4 fermions (2 up, 2 down) with linear and harmonic forces in 3D

In the 3D continuum (ħ = 1), 4 fermions (2 up, 2 down) have H = Σ pᵢ²/2 + Σ (rᵢⱼ + rᵢⱼ²/10), with 6 pairs. Bound the lowest energy E at zero total momentum.

Final and intermediate bounds are rounded outwards (lower ones down, upper ones up), with their coefficients rounded in the safe direction. Gaps come from the printed numbers.

1. Hall and Post's identity. At zero total momentum Σ pᵢ² = Σ (pᵢ − pⱼ)²/4, so H is 1/2 of a sum over pairs of h = −∇² + 2r + r²/5. Total spin at least 0 makes at least 3·4·2/8 = 3 of the 6 pairs triplets on average, and those are odd in r. Odd levels lie higher, so that least number is the worst case.

2. A Coulomb envelope. Positive powers of r are convex in 1/r, so they lie above their tangents, and −∇² − g/r ≥ −g²/(2ℓ + 2)² at angular momentum ℓ.
Touching at r = 0.94, h ≥ −∇² + 4.29016 − 2.0994336/r ≥ 4.29016 − 2.0994336²/4 ≥ 3.1882 for even pairs.
Touching at r = 1.46, h ≥ −∇² + 7.11896 − 5.5080544/r ≥ 7.11896 − 5.5080544²/16 ≥ 5.2227 for odd pairs.
So E ≥ (3/2)·3.1882 + (3/2)·5.2227 ≥ 12.616.

3. Local energies. If φu > 0 and Q = r(h − ε)(φu)/φ ≥ 0, then h ≥ ε at that angular momentum, by Barta's inequality. The polynomial u is the series solution of Q = 0, cut off and rounded down.
Even pairs are lowest at ℓ = 0.
ε = 3.83, φ = exp(−1.2r − 0.17r²): Q = −ru″ − (2 − 2.4r − 0.68r²)u′ + (2.4 − 4.25r + 1.184r² + 0.0844r³)u.
Then u = 1 + 1.2r gives Q ≥ 1.51r − 3.1r² + 1.50r³ + 0.101r⁴ ≥ r(r − 0.944)²(1.690 + 0.101r), term by term.
ε = 3.95, φ = exp(−1.7r − 0.17r²): Q = −ru″ − (2 − 3.4r − 0.68r²)u′ + (3.4 − 5.82r + 0.844r² + 0.0844r³)u.
Then u = 1 + 1.7r + 0.95r² gives Q ≥ 0.04r + 1.79r² − 2.72r³ + 0.945r⁴ + 0.0801r⁵ ≥ r²(r − 1.25)²(1.145 + 0.0801r), term by term.
ε = 4.00, φ = exp(−2r − 0.17r²): Q = −ru″ − (2 − 4r − 0.68r²)u′ + (4 − 6.98r + 0.64r² + 0.0844r³)u.
Then u = 1 + 2r + 1.5r² + 0.50r³ gives Q ≥ 0.02r + 0.04r² + 0.934r³ − 1.35r⁴ + 0.446r⁵ + 0.0422r⁶ ≥ r³(r − 1.29)²(0.5548 + 0.0422r), term by term.
Odd pairs are lowest at ℓ = 1.
ε = 5.75, φ = r·exp(−1.3r − 0.17r²): Q = −ru″ − (4 − 2.6r − 0.68r²)u′ + (5.2 − 5.74r + 1.116r² + 0.0844r³)u.
Then u = 1 + 1.3r gives Q ≥ 4.4r − 5.47r² + 1.53r³ + 0.109r⁴ ≥ r(r − 1.536)²(1.8648 + 0.109r), term by term.
ε = 5.84, φ = r·exp(−1.6r − 0.17r²): Q = −ru″ − (4 − 3.2r − 0.68r²)u′ + (6.4 − 6.7r + 0.912r² + 0.0844r³)u.
Then u = 1 + 1.6r + 0.86r² gives Q ≥ 0.06r + 2.28r² − 3.05r³ + 0.919r⁴ + 0.0725r⁵ ≥ r²(r − 1.421)²(1.1250 + 0.0725r), term by term.
ε = 5.91, φ = r·exp(−1.9r − 0.17r²): Q = −ru″ − (4 − 3.8r − 0.68r²)u′ + (7.6 − 7.82r + 0.708r² + 0.0844r³)u.
Then u = 1 + 1.9r + 1.384r² + 0.4543r³ gives Q ≥ 0.0014r² + 1.1206r³ − 1.4857r⁴ + 0.43845r⁵ + 0.038342r⁶ ≥ r³(r − 1.428)²(0.54795 + 0.038342r), term by term.
The first polynomials give E ≥ (3/2)·3.83 + (3/2)·5.75 = 14.37, and the last E ≥ (3/2)·4.00 + (3/2)·5.91 = 14.865.

4. A trial state. Fill the unit oscillator's orbitals, labelled by Cartesian quanta: (0,0,0) (1,0,0) for both spins. The pair distribution follows from the form factors ⟨a|e^(ik·r)|b⟩, quoted without e^(−x/2), where x = k²/2. Each mode contributes the Laguerre polynomial Lₙ(y) on the diagonal, and the squared modulus (m!/n!)y^(n−m)[Lₘ^(n−m)(y)]² between m < n quanta, with y half the square of that component of k. The squared form factors between different orbitals average to x/3 for (0,0,0)(1,0,0).
Averaged over directions, the square of the diagonal form factors' sum is 16 − 16x/3 + 0.8x².
Exchange removes the sum of all squared moduli, 2 + x²/5 (each spin).
Halving the rest, Σ⟨e^(ik·rᵢⱼ)⟩ = (6 − 8x/3 + x²/5)e^(−x). By Fourier transformation, xʲe^(−x) adds to ⟨rˢ⟩ the Gaussian's value times (−s/2)(1 − s/2)…(j − 1 − s/2).
In Σ⟨rᵢⱼ⟩ the powers of x count as 1, −1/2, −1/4 times 2√(2/π), which gives (6 + 4/3 − 0.05)·2√(2/π) ≤ 11.623.
In Σ⟨rᵢⱼ²⟩ the powers of x count as 1, −1, 0 times 3, which gives (6 + 8/3)·3 = 26.
No particle can lose a quantum, so the centre of mass is in its ground state, and the relative motion has the oscillator energy 2 + 9/2 = 13/2, half of it kinetic.

5. The upper bound. Stretching that state by t gives ⟨H⟩ ≤ 13/(4t²) + 11.623t + 2.6t². At t = 0.75, E ≤ 15.958.

Result: 14.865 ≤ E ≤ 15.958. Relative to the trial state's kinetic energy, (13/4)/0.75² ≈ 5.78, the gaps are 57.8% (Coulomb envelope), 27.5% (first polynomial) and 18.9% (last polynomial). The pair's numerical solution, which guided each ε, would give 15.026 (uncertified).

Second case. 4 fermions (2 up, 2 down) have H = Σ pᵢ²/2 + Σ (rᵢⱼ + rᵢⱼ²), with 6 pairs.

1. Hall and Post's identity. At zero total momentum Σ pᵢ² = Σ (pᵢ − pⱼ)²/4, so H is 1/2 of a sum over pairs of h = −∇² + 2r + 2r². Total spin at least 0 makes at least 3·4·2/8 = 3 of the 6 pairs triplets on average, and those are odd in r.

2. A Coulomb envelope.
Touching at r = 0.74, h ≥ −∇² + 6.2456 − 2.716096/r ≥ 6.2456 − 2.716096²/4 ≥ 4.4013 for even pairs.
Touching at r = 1.1, h ≥ −∇² + 11.66 − 7.744/r ≥ 11.66 − 7.744²/16 ≥ 7.9119 for odd pairs.
So E ≥ (3/2)·4.4013 + (3/2)·7.9119 ≥ 18.469.

3. Local energies.
Even pairs are lowest at ℓ = 0.
ε = 5.87, φ = exp(−1.1r − 0.56r²): Q = −ru″ − (2 − 2.2r − 2.24r²)u′ + (2.2 − 3.72r − 0.464r² + 0.7456r³)u.
Then u = 1 + 1.1r gives Q ≥ 1.12r − 2.10r² + 0.235r³ + 0.820r⁴ ≥ r(r − 0.834)²(1.602 + 0.820r), term by term.
ε = 5.97, φ = exp(−1.5r − 0.56r²): Q = −ru″ − (2 − 3r − 2.24r²)u′ + (3 − 4.86r − 1.36r² + 0.7456r³)u.
Then u = 1 + 1.5r + 0.69r² gives Q ≥ 0.92r² − 1.56r³ + 0.18r⁴ + 0.514r⁵ ≥ r²(r − 0.90)²(1.10 + 0.514r), term by term.
ε = 6.00, φ = exp(−1.8r − 0.56r²): Q = −ru″ − (2 − 3.6r − 2.24r²)u′ + (3.6 − 5.88r − 2.032r² + 0.7456r³)u.
Then u = 1 + 1.8r + 1.18r² + 0.346r³ gives Q ≥ 0.008r² + 0.4184r³ − 0.7651r⁴ + 0.1767r⁵ + 0.2579r⁶ ≥ r³(r − 0.80)²(0.589 + 0.2579r), term by term.
Odd pairs are lowest at ℓ = 1.
ε = 9.27, φ = r·exp(−1.1r − 0.56r²): Q = −ru″ − (4 − 2.2r − 2.24r²)u′ + (4.4 − 4.88r − 0.464r² + 0.7456r³)u.
Then u = 1 + 1.1r gives Q ≥ 2.38r − 3.37r² + 0.235r³ + 0.820r⁴ ≥ r(r − 1.08)²(2.006 + 0.820r), term by term.
ε = 9.40, φ = r·exp(−1.5r − 0.56r²): Q = −ru″ − (4 − 3r − 2.24r²)u′ + (6 − 6.05r − 1.36r² + 0.7456r³)u.
Then u = 1 + 1.5r + 0.745r² gives Q ≥ 1.865r² − 2.465r³ + 0.1052r⁴ + 0.5554r⁵ ≥ r²(r − 1.155)²(1.3881 + 0.5554r), term by term.
ε = 9.44, φ = r·exp(−1.8r − 0.56r²): Q = −ru″ − (4 − 3.6r − 2.24r²)u′ + (7.2 − 7.08r − 2.032r² + 0.7456r³)u.
Then u = 1 + 1.8r + 1.236r² + 0.3919r³ gives Q ≥ 0.0002r² + 0.9286r³ − 1.3106r⁴ + 0.12522r⁵ + 0.29220r⁶ ≥ r³(r − 1.09)²(0.7622 + 0.29220r), term by term.
The first polynomials give E ≥ (3/2)·5.87 + (3/2)·9.27 = 22.71, and the last E ≥ (3/2)·6.00 + (3/2)·9.44 = 23.16.

4. A trial state. As in the last case.

5. The upper bound. Stretching that state by t gives ⟨H⟩ ≤ 13/(4t²) + 11.623t + 26t². At t = 0.546, E ≤ 24.999.

Result: 23.16 ≤ E ≤ 24.999. Relative to the trial state's kinetic energy, (13/4)/0.546² ≈ 10.9, the gaps are 59.9% (Coulomb envelope), 21.0% (first polynomial) and 16.9% (last polynomial). The pair's numerical solution would give 23.308 (uncertified).